Density-matrix bounds for H₃PNH₂⁺ as the P–N bond stretches, (8e, 8o)

The model geometry is Cs, with these bond lengths in Å: P–N 1.63; N–H1, N–H2 1.01; P–H3 1.41; P–H4, P–H5 1.40. Angles: H3–P–N 118°, H4–P–N 109°, H1–N–P 122°. Dihedrals: H3–P–N–H1 82°, H4–P–N–H1 −39°, H5–P–N–H1 −157°. From there P–N is set to r = 1.4, 1.63, 2, 2.4, 2.8, 3.3 and 4.1 Å, the pieces moving rigidly. At each point H is the Coulomb Hamiltonian of 8 electrons in the 8 natural orbitals of a ¹A′ CASSCF/cc-pVDZ solution, with 9 inner orbitals (7 a′, 2 a″) kept full. This finite model is defined by its integrals in double precision, and its lower bounds say nothing about the continuum.

Orbitals at 1.63 Å (Cs labels; main atomic weights):
1 (a′): σ(P–N, P–H); P 3s 52%, N 2p 19%
2 (a′): σ(P–N); N 2p 35%, P 3p 34%
3 (a″): σ(P–H4, P–H5); H4/H5 1s 49%, P 3p 47%
4 (a′): σ(P–H3); P 3p 39%, H3 1s 37%
5 (a′): σ*(P–N, P–H); P 3s 35%, H3 1s 28%, H4/H5 1s 21%
6 (a″): σ*(P–H4, P–H5); H4/H5 1s 49%, P 3p 45%
7 (a′): σ*(P–H); P 3p 46%, H4/H5 1s 31%
8 (a′): σ*(P–N, P–H3); P 3p 42%, H3 1s 14%, non-valence 22%

E(r) is H's lowest singlet eigenvalue, in millihartree (mEh) from −397.846 hartree. The correlation energy will mean its depth below the restricted Hartree–Fock solution of H that is reached from Φ, the closed-shell determinant of these orbitals with most weight in that state. How do the lower bounds hold up along this path, and do MP2 or coupled cluster fall below them?

Energy bounds are rounded outwards (lower ones down, upper ones up), and MP2, CCSD and CCSD(T) energies towards E. The bounds' gaps, and the percentages that follow, come from the printed numbers.

⟨H⟩ is linear in the one- and two-electron density matrices (the moments), so its minimum under conditions that every state obeys is a lower bound, here certified in interval arithmetic. The minimizing moments are called the optimum. With annihilators a, occupations n = a†a and their total N, ⟨B†B⟩ ≥ 0 for any linear combination B of monomials aa (D), a†a† (Q) or a†a (G). For aaa (T1) or a†aa (T2), the three-electron terms cancel in ⟨B†B + BB†⟩ ≥ 0. The moments are spin-invariant, and obey the sum rules ⟨X(N − 8)⟩ = ⟨XS_z⟩ = 0 for X = 1 or a†a.

Full CI gives the trial state Ψ (¹A′), which is numerically exact, so the gaps below are the lower bounds' own slack.
r | natural occupations | weight of Φ | correlation energy | E ≤
1.4 Å | 1.99 1.98 1.98 1.98 0.03 0.02 0.02 0.01 | 0.97 | 57.5 | 3.748
1.63 Å | 1.99 1.98 1.98 1.98 0.03 0.02 0.02 0.01 | 0.96 | 61.7 | −61.886
2 Å | 1.99 1.98 1.98 1.95 0.05 0.02 0.02 0.02 | 0.94 | 74.6 | −14.791
2.4 Å | 1.99 1.97 1.97 1.77 0.24 0.02 0.02 0.02 | 0.85 | 106 | 51.089
2.8 Å | 1.99 1.97 1.97 1.24 0.76 0.02 0.02 0.02 | 0.60 | 175 | 63.168
3.3 Å | 1.99 1.97 1.97 1.09 0.91 0.02 0.02 0.02 | 0.52 | 202 | 67.012
4.1 Å | 1.99 1.97 1.97 1.03 0.98 0.02 0.02 0.02 | 0.49 | 214 | 74.883

Lower bounds, with each gap as a share of the correlation energy:
r | DQ | DQG | DQG+T1 | DQG+T1+T2
1.4 Å | −63.8 (117%) | −3.42 (12%) | 2.707 (1.8%) | 3.709 (0.068%)
1.63 Å | −149.1 (141%) | −71.86 (16%) | −63.517 (2.6%) | −61.944 (0.094%)
2 Å | −128.2 (152%) | −27.84 (17%) | −17.15 (3.2%) | −14.896 (0.14%)
2.4 Å | −64.6 (109%) | 34.71 (15%) | 47.57 (3.3%) | 50.887 (0.19%)
2.8 Å | −79.5 (82%) | 45.10 (10%) | 59.01 (2.4%) | 62.872 (0.17%)
3.3 Å | −72.0 (69%) | 49.42 (8.7%) | 62.91 (2.0%) | 66.712 (0.15%)
4.1 Å | −69.4 (67%) | 57.61 (8.1%) | 70.83 (1.9%) | 74.586 (0.14%)
mean seconds | 0.1 | 0.2 | 0.5 | 4.0

Next is the DQG optimum, uncertified. An eigenvalue is the least value of a condition's mean square over B with coefficients of norm 1 (– if above −10⁻⁵).
r | DQG gap | largest difference from Ψ's occupations | T1 eigenvalue | T2 eigenvalue | gap closed by T1
1.4 Å | 7.168 | 0.0036 | −0.0056 | −0.0080 | 85%
1.63 Å | 9.974 | 0.0063 | −0.0074 | −0.011 | 84%
2 Å | 13.049 | 0.0090 | −0.0088 | −0.015 | 82%
2.4 Å | 16.379 | 0.011 | −0.011 | −0.019 | 79%
2.8 Å | 18.068 | 0.012 | −0.012 | −0.021 | 77%
3.3 Å | 17.592 | 0.012 | −0.012 | −0.020 | 77%
4.1 Å | 17.273 | 0.011 | −0.012 | −0.020 | 77%

At 1.63 Å, Ψ has the leading weights |22220000⟩ 0.962, |22020200⟩ 0.0036, |22202000⟩ 0.0032 (digits are occupations of that point's natural orbitals, in order). The DQG optimum violates T1, for example on orbitals 1 [σ(P–N, P–H)], 6 [σ*(P–H4, P–H5)] and 8 [σ*(P–N, P–H3)]. For B = a₈↓a₆↑a₁↑ (braces are anticommutators), {B†, B} = n₁↑n₆↑n₈↓ + (1−n₁↑)(1−n₆↑)(1−n₈↓) = 1 − n₁↑ − n₆↑ − n₈↓ + n₁↑n₆↑ + n₁↑n₈↓ + n₆↑n₈↓ has the mean 0.0040 in Ψ, but −0.0014 in that optimum. Alone, this inequality gives E ≥ −71.83, closing 0.3% of the gap.

That optimum also violates T2, for example on orbitals 1 [σ(P–N, P–H)], 3 [σ(P–H4, P–H5)] and 8 [σ*(P–N, P–H3)]. For B = a†₃↓a₈↓a₁↑, {B†, B} = n₁↑(1−n₃↓)n₈↓ + (1−n₁↑)n₃↓(1−n₈↓) = n₃↓ − n₁↑n₃↓ + n₁↑n₈↓ − n₃↓n₈↓ has the mean 0.0036 in Ψ, but −0.0012 in that optimum. Alone, this inequality gives E ≥ −71.84, closing 0.2% of the gap.

At 2.8 Å, where the DQG gap is largest in mEh, Ψ has the leading weights |22220000⟩ 0.596, |22202000⟩ 0.368, |22020020⟩ 0.0027. The DQG optimum violates T2, for example on orbitals 1 [σ(P–H)], 5 [σ*(P–N)] and 6 [σ*(P–H)]. Take B₁ = a†₅↓a₆↑a₁↓ and B₂ = a†₅↓a₅↑a₁↓.
rounded mean of | Ψ | DQG
{B₁†, B₁} = n₁↓(1−n₅↓)n₆↑ + (1−n₁↓)n₅↓(1−n₆↑) = n₅↓ − n₁↓n₅↓ + n₁↓n₆↑ − n₅↓n₆↑ | 0.0076 | 0.0024
{B₂†, B₂} = n₁↓n₅↑(1−n₅↓) + (1−n₁↓)(1−n₅↑)n₅↓ | 0.0029 | 0.0019
{B₁†, B₂} = [n₁↓(1−n₅↓) − (1−n₁↓)n₅↓]a†₆↑a₅↑ = (n₁↓ − n₅↓)a†₆↑a₅↑ | 0.0015 | 0.0041
In the last column the cross term's size exceeds the Cauchy–Schwarz limit √(0.0024×0.0019) = 0.0021. For B = B₁ − B₂, ⟨B†B + BB†⟩ = 0.0024 + 0.0019 − 2×0.0041 = −0.0039, against 0.0075 in Ψ. Alone, this 2×2 block gives E ≥ 45.13, closing 0.2% of the gap.

That optimum also violates T1, for example on orbitals 1 [σ(P–H)], 4 [nonbonding], 5 [σ*(P–N)], 6 [σ*(P–H)] and 7 [σ*(P–H3)]. Take B₁ = a₅↑a₄↑a₁↑ and B₂ = a₇↑a₆↑a₁↑.
rounded mean of | Ψ | DQG
{B₁†, B₁} = n₁↑n₄↑n₅↑ + (1−n₁↑)(1−n₄↑)(1−n₅↑) = 1 − n₁↑ − n₄↑ − n₅↑ + n₁↑n₄↑ + n₁↑n₅↑ + n₄↑n₅↑ | 0.0015 | 0.0016
{B₂†, B₂} = n₁↑n₆↑n₇↑ + (1−n₁↑)(1−n₆↑)(1−n₇↑) | 0.0023 | −0.0004
{B₁†, B₂} = [n₁↑ + (1−n₁↑)]a†₄↑a†₅↑a₇↑a₆↑ = a†₄↑a†₅↑a₇↑a₆↑ | 0.0000 | −0.0019
The last column's −0.0004 for B₂ is already impossible, and the cross term makes it worse. For B = B₁ + B₂, ⟨B†B + BB†⟩ = 0.0016 − 0.0004 − 2×0.0019 = −0.0026, against 0.0038 in Ψ. Alone, this 2×2 block gains next to nothing.

At 4.1 Å, Ψ has the leading weights |22220000⟩ 0.494, |22202000⟩ 0.469, |22020020⟩ 0.0021. The DQG optimum violates T1, for example on orbitals 1 [σ(P–H)], 2 [σ(P–H4, P–H5)], 3 [σ(P–H3)], 6 [σ*(P–H)] and 7 [σ*(P–H3)]. Take B₁ = a₇↓a₂↑a₁↑ and B₂ = a₆↓a₃↑a₂↑.
rounded mean of | Ψ | DQG
{B₁†, B₁} = n₁↑n₂↑n₇↓ + (1−n₁↑)(1−n₂↑)(1−n₇↓) = 1 − n₁↑ − n₂↑ − n₇↓ + n₁↑n₂↑ + n₁↑n₇↓ + n₂↑n₇↓ | 0.0074 | 0.0075
{B₂†, B₂} = n₂↑n₃↑n₆↓ + (1−n₂↑)(1−n₃↑)(1−n₆↓) | 0.0036 | −0.0003
{B₁†, B₂} = −[n₂↑ + (1−n₂↑)]a†₁↑a†₇↓a₆↓a₃↑ = −a†₁↑a†₇↓a₆↓a₃↑ | −0.0036 | −0.0035
The last column's −0.0003 for B₂ is already impossible, and the cross term makes it worse. For B = B₁ + 2B₂, ⟨B†B + BB†⟩ = 0.0075 − 4×0.0003 − 4×0.0035 = −0.0077, against 0.0074 in Ψ. Alone, this 2×2 block, the better of two tried, gives E ≥ 57.69, closing 0.5% of the gap.

MP2, CCSD (iterated from the CISD amplitudes) and CCSD(T) are floating-point values for the same H, on the restricted Hartree–Fock solution that Φ relaxes to. A value below a lower bound is marked with the first rung that shows it. Unmarked values lie above E.
r | HOMO–LUMO gap (hartree) | MP2 | CCSD | CCSD(T)
1.4 Å | 0.99 | 22.4 | 3.922 | 3.808
1.63 Å | 1.00 | −41.7 | −61.66 | −61.808
2 Å | 0.81 | 11.3 | −14.38 | −14.634
2.4 Å | 0.45 | 96.4 | 52.36 | 51.53
2.8 Å | 0.26 | 153.3 | 66.6 | 62.68 < DQG+T1+T2
3.3 Å | 0.20 | 162.8 | 71.2 | 62.0 < DQG+T1
4.1 Å | 0.15 | 157.5 | 79.4 | 60.7 < DQG+T1
CCSD(T) is below this H's exact energy at 2.8 Å, 3.3 Å and 4.1 Å, at 4.1 Å by at least 74.586 − 60.7 = 13.886 mEh (6.5% of the correlation energy).

One point's lower bound and another's upper bound enclose E(4.1 Å) − E(1.63 Å), which the trial energies put at 136.769.
conditions | at least | at most | width over that
DQG | 57.61 − (−61.886) = 119.496 | 74.883 − (−71.86) = 146.743 | 20%
DQG+T1 | 70.83 − (−61.886) = 132.716 | 74.883 − (−63.517) = 138.4 | 4.2%
DQG+T1+T2 | 74.586 − (−61.886) = 136.472 | 74.883 − (−61.944) = 136.827 | 0.26%
DQG proves that 1.63 Å is the lowest of these points in this orbital space, whereas DQ cannot rule out 1.4 Å, 2 Å, 2.4 Å, 2.8 Å, 3.3 Å or 4.1 Å.